Rotating before bounding: eight Majorana fermions with nine couplings

The γᵢ are Hermitian, with γᵢγⱼ + γⱼγᵢ = 2δᵢⱼ, and act on 16 states, of both fermion parities. A string is a Hermitian product such as iγ₁γ₂, and squares to 1. Enclose the lowest eigenvalue E₀ of
  (a) H = −2iγ₁γ₂ + 2iγ₂γ₃ + 3iγ₂γ₄ − iγ₃γ₅ − 3iγ₄γ₅ − 3γ₁γ₂γ₃γ₈ + 2γ₁γ₂γ₄γ₆ − 2γ₂γ₃γ₆γ₇ − γ₃γ₅γ₆γ₇
  (b) H = −iγ₁γ₂ − iγ₂γ₃ − iγ₂γ₄ + iγ₃γ₅ − iγ₄γ₅ + γ₁γ₂γ₃γ₈ − γ₁γ₂γ₄γ₆ + γ₂γ₃γ₆γ₇ − γ₃γ₅γ₆γ₇

Bounds, including intermediate ones, are rounded outwards (lower ones down, upper ones up). Percentages come from the rounded numbers as printed.

(a) A sum Σ aP of mutually anticommuting strings squares to Σ a², so it is at least −√(Σ a²). Splitting the terms into such groups,
  −2iγ₁γ₂ + 2iγ₂γ₃ + 3iγ₂γ₄ ≥ −√(4 + 4 + 9) = −√17
  −iγ₃γ₅ − 3γ₁γ₂γ₃γ₈ ≥ −√(1 + 9) = −√10
  −3iγ₄γ₅ + 2γ₁γ₂γ₄γ₆ − γ₃γ₅γ₆γ₇ ≥ −√(9 + 4 + 1) = −√14
  −2γ₂γ₃γ₆γ₇ ≥ −2
and E₀ ≥ −2 − √10 − √14 − √17 ≥ −13.0271.

A unitary U = exp(iθG/2) keeps the spectrum but changes this bound, so G and θ can be chosen to improve it. A string P that anticommutes with G becomes U†PU = cP + i·sPG, where c = cos θ and s = sin θ. G = iγ₂γ₅ with c = 0.6, s = −0.8 sends
  −2iγ₁γ₂ → −(6i/5)γ₁γ₂ − (8i/5)γ₁γ₅, 2iγ₂γ₃ → (6i/5)γ₂γ₃ − (8i/5)γ₃γ₅, 3iγ₂γ₄ → (9i/5)γ₂γ₄ − (12i/5)γ₄γ₅, −iγ₃γ₅ → −(3i/5)γ₃γ₅ − (4i/5)γ₂γ₃, −3iγ₄γ₅ → −(9i/5)γ₄γ₅ − (12i/5)γ₂γ₄, −3γ₁γ₂γ₃γ₈ → −1.8γ₁γ₂γ₃γ₈ + 2.4γ₁γ₃γ₅γ₈, 2γ₁γ₂γ₄γ₆ → 1.2γ₁γ₂γ₄γ₆ − 1.6γ₁γ₄γ₅γ₆, −2γ₂γ₃γ₆γ₇ → −1.2γ₂γ₃γ₆γ₇ + 1.6γ₃γ₅γ₆γ₇, −γ₃γ₅γ₆γ₇ → −0.6γ₃γ₅γ₆γ₇ − 0.8γ₂γ₃γ₆γ₇
and gives H′ = −(6i/5)γ₁γ₂ − (8i/5)γ₁γ₅ + (2i/5)γ₂γ₃ − (11i/5)γ₃γ₅ − (3i/5)γ₂γ₄ − (21i/5)γ₄γ₅ − 1.8γ₁γ₂γ₃γ₈ + 2.4γ₁γ₃γ₅γ₈ + 1.2γ₁γ₂γ₄γ₆ − 1.6γ₁γ₄γ₅γ₆ − 2γ₂γ₃γ₆γ₇ + γ₃γ₅γ₆γ₇.

Grouping again,
  −(6i/5)γ₁γ₂ − 2γ₂γ₃γ₆γ₇ + 2.4γ₁γ₃γ₅γ₈ ≥ −3.347
  (2i/5)γ₂γ₃ − (3i/5)γ₂γ₄ ≥ −0.722
  −(8i/5)γ₁γ₅ − (21i/5)γ₄γ₅ + 1.2γ₁γ₂γ₄γ₆ + γ₃γ₅γ₆γ₇ ≥ −4.759
  −(11i/5)γ₃γ₅ − 1.6γ₁γ₄γ₅γ₆ − 1.8γ₁γ₂γ₃γ₈ ≥ −3.262
so E₀ ≥ −12.09.

For an upper bound, use the original H and start from the state with iγ₂γ₃ = −1, iγ₄γ₅ = iγ₆γ₇ = iγ₁γ₈ = 1. Apply U in turn for
  G = iγ₁γ₃, c₁ = 15/17, s₁ = −8/17
  G = iγ₂γ₅, c₂ = 24/25, s₂ = −7/25
  G = γ₁γ₂γ₅γ₆, c₃ = 12/13, s₃ = −5/13
Only products of the fixed strings have nonzero means in the starting state, so ⟨iγ₁γ₂⟩ = −s₁c₂ = 192/425, ⟨iγ₂γ₃⟩ = −c₁c₂c₃ = −864/1105, ⟨iγ₂γ₄⟩ = s₂c₃ = −84/325, ⟨iγ₃γ₅⟩ = c₁s₂c₃ = −252/1105, ⟨iγ₄γ₅⟩ = c₂c₃ = 288/325, ⟨γ₁γ₂γ₃γ₈⟩ = c₂ = 24/25, ⟨γ₁γ₂γ₄γ₆⟩ = c₂s₃ = −24/65, ⟨γ₂γ₃γ₆γ₇⟩ = c₁c₂ = 72/85, ⟨γ₃γ₅γ₆γ₇⟩ = −c₁s₂ = 21/85. This gives ⟨H⟩ = −2·(192/425) + 2·(−864/1105) + 3·(−84/325) + 252/1105 − 3·(288/325) − 3·(24/25) + 2·(−24/65) − 2·(72/85) − 21/85 ≤ −11.2327.

Hence −12.09 ≤ E₀ ≤ −11.2327, a gap of 7.6% of the trial energy's depth below the spectrum's mean (at 0). Numerically (uncertified) E₀ ≈ −11.3136, so the lower bound has 91% of the slack.

(b) Grouping the terms,
  −iγ₁γ₂ − iγ₂γ₃ − iγ₂γ₄ ≥ −√(1 + 1 + 1) = −√3
  iγ₃γ₅ + γ₂γ₃γ₆γ₇ ≥ −√(1 + 1) = −√2
  −iγ₄γ₅ − γ₁γ₂γ₄γ₆ − γ₃γ₅γ₆γ₇ ≥ −√(1 + 1 + 1) = −√3
  γ₁γ₂γ₃γ₈ ≥ −1
and E₀ ≥ −1 − √2 − 2√3 ≥ −5.8784.

G = γ₁γ₂γ₅γ₆ with c = 0.6, s = 0.8 sends
  −iγ₂γ₃ → −(3i/5)γ₂γ₃ − 0.8γ₁γ₃γ₅γ₆, −iγ₂γ₄ → −(3i/5)γ₂γ₄ − 0.8γ₁γ₄γ₅γ₆, iγ₃γ₅ → (3i/5)γ₃γ₅ − 0.8γ₁γ₂γ₃γ₆, −iγ₄γ₅ → −(3i/5)γ₄γ₅ + 0.8γ₁γ₂γ₄γ₆, −γ₁γ₂γ₄γ₆ → −0.6γ₁γ₂γ₄γ₆ − (4i/5)γ₄γ₅
and gives H′ = −iγ₁γ₂ − (3i/5)γ₂γ₃ − 0.8γ₁γ₃γ₅γ₆ − (3i/5)γ₂γ₄ − 0.8γ₁γ₄γ₅γ₆ + (3i/5)γ₃γ₅ − 0.8γ₁γ₂γ₃γ₆ − (7i/5)γ₄γ₅ + 0.2γ₁γ₂γ₄γ₆ + γ₁γ₂γ₃γ₈ + γ₂γ₃γ₆γ₇ − γ₃γ₅γ₆γ₇.

Grouping again,
  −iγ₁γ₂ − (3i/5)γ₂γ₄ − 0.8γ₁γ₄γ₅γ₆ + γ₂γ₃γ₆γ₇ ≥ −1.733
  −(3i/5)γ₂γ₃ + 0.2γ₁γ₂γ₄γ₆ ≥ −0.633
  (3i/5)γ₃γ₅ − 0.8γ₁γ₂γ₃γ₆ + γ₁γ₂γ₃γ₈ ≥ −1.415
  −(7i/5)γ₄γ₅ − 0.8γ₁γ₃γ₅γ₆ − γ₃γ₅γ₆γ₇ ≥ −1.898
so E₀ ≥ −5.679.

For an upper bound, use the original H and start from the state with iγ₂γ₃ = iγ₄γ₅ = iγ₆γ₇ = iγ₁γ₈ = 1. Apply U in turn for
  G = iγ₂γ₅, c₁ = 4/5, s₁ = 3/5
  G = iγ₁γ₃, c₂ = 24/25, s₂ = 7/25
  G = γ₁γ₂γ₅γ₆, c₃ = 24/25, s₃ = 7/25
Then ⟨iγ₁γ₂⟩ = c₁s₂ = 28/125, ⟨iγ₂γ₃⟩ = c₁c₂c₃ = 2304/3125, ⟨iγ₂γ₄⟩ = s₁c₃ = 72/125, ⟨iγ₃γ₅⟩ = −s₁c₂c₃ = −1728/3125, ⟨iγ₄γ₅⟩ = c₁c₃ = 96/125, ⟨γ₁γ₂γ₃γ₈⟩ = −c₁ = −4/5, ⟨γ₁γ₂γ₄γ₆⟩ = c₁s₃ = 28/125, ⟨γ₂γ₃γ₆γ₇⟩ = −c₁c₂ = −96/125, ⟨γ₃γ₅γ₆γ₇⟩ = s₁c₂ = 72/125. This gives ⟨H⟩ = −28/125 − 2304/3125 − 72/125 − 1728/3125 − 96/125 − 4/5 − 28/125 − 96/125 − 72/125 ≤ −5.2262.

Hence −5.679 ≤ E₀ ≤ −5.2262, a gap of 8.7% of the trial energy's depth below the spectrum's mean (at 0). Numerically E₀ ≈ −5.4531, so the upper bound has 50% of the slack.